Saturation field of competing exchange on the pendant-spin hexaboride net, J = (1, 0.5, −1)

Spins 1/2 sit on the infinite hexaboride net with one extra site hanging from every site. Its 3D cell has twelve sites (A1 to A6, B1 to B6), and A5(1,0,0) is A5 shifted by (1,0,0) cells. Each cell's 21 bonds form three symmetry classes:
class 1, J₁ = 1: A1–A2, A1–A3, A1–A4, A1–A6, A2–A3, A2–A4, A2–A5, A3–A5, A3–A6, A4–A5, A4–A6, A5–A6 (making octahedra)
class 2, J₂ = 0.5: A1–A5(1,0,0), A2–A6(0,−1,0), A3–A4(0,0,−1) (making dimers)
class 3, J₃ = −1: A1–B1, A2–B2, A3–B6, A4–B5, A5–B4, A6–B3 (to the pendant sites, making dimers)
H = Σ J Sᵢ·Sⱼ − h Σ Sᶻᵢ counts each bond once, with ħ = 1. Bound h*, the least h at which the fully polarized state is a ground state.

Bounds are rounded outwards (lower ones down, upper ones up), and a tiny safety margin can shift even round values. Gaps come from the printed bounds.

Let p₁, p₂, p₃ average the singlet projector Π = 1/4 − S·S by class, and n average ν = 1/2 − Sᶻ. A cell's energy exceeds the polarized state's by −12p₁ − 1.5 p₂ + 6p₃ + 12hn. Since 0 ≤ Πᵢⱼ ≤ νᵢ + νⱼ, and the antiferromagnetic couplings sum to 4.5 at A1 and 0 at B1, h* ≤ 4.5.

Give a magnon, or one flipped spin, the amplitudes u = 0, 7, −7, −7, 0, 7, 0, 1, 1, 0, −1, −1 on A1, A2, A3, A4, A5, A6, B1, B2, B3, B4, B5, B6, changing sign with each step along the second or third axis. A bond's Π is then (Δu)²/2, and by class Σ(Δu)² is 8 × 7² + 4 × 14² = 1176, 2 × 14² = 392 and 4 × 6² = 144. So h* ≥ (1176 + 0.5 × 392 − 144)/(2 × 200) = 307/100 = 3.07.

A search for compact bound states of two, three or four magnons found none that beats one magnon.

Spread the coefficients of −12p₁ − 1.5 p₂ + 6p₃ + 12hn over a cluster to make an operator W, perhaps with added terms whose weights cancel over equivalent places. If W ≥ 0, then summing its symmetry copies shows that no state lies below the polarized one, so h* ≤ h. Here is one of 6 clusters tried with tuned weights, the best trade-off of bound and simplicity in its size range:
I, a class-2 bond with four of its ten neighbours: A1, A5(1,0,0), B1, A2, A3, A4
The table has the best h at which a search by Newton's method certified each, to 0.001, with the number of free weights in brackets.
cluster | sites | equal weights | tuned weights | added pair terms | added three-site terms | gap relative to 3.070 | seconds
I | 6 | 4.001 | 3.071 (5) | 3.071 (13) | 3.071 (32) | 0.033% | 0.5

At h = 3.08, number the sites of I from 1 to 6 and share out these weights evenly:
Π, class 1, total −12: −4 over 1–4; −4 over 1–5, 1–6; −4 over 4–5, 4–6
Π, class 2, total −1.5: −1.5 over 1–2
Π, class 3, total 6: 6 over 1–3
ν, A sites, total 18.48: 4.93 over 1; 1.51 over 2; 6.01 over 4; 6.03 over 5, 6
ν, B sites, total 18.48: 18.48 over 3
With 1 to 6 flipped spins, W's lowest levels are 0.010, 0.61, 2.0, 7.5, 20, 37. Interval Cholesky factorization proves W ≥ 0.010 outside the polarized state, where it vanishes, so h* ≤ 3.08. The table's 3.071 comes from a separate certificate at that h, with the weights tuned to seven decimals.

The best upper bound is the table's entry for I with tuned weights, whose certificate isn't printed. So 3.070 ≤ h* ≤ 3.071. The two sides are only 0.001 apart.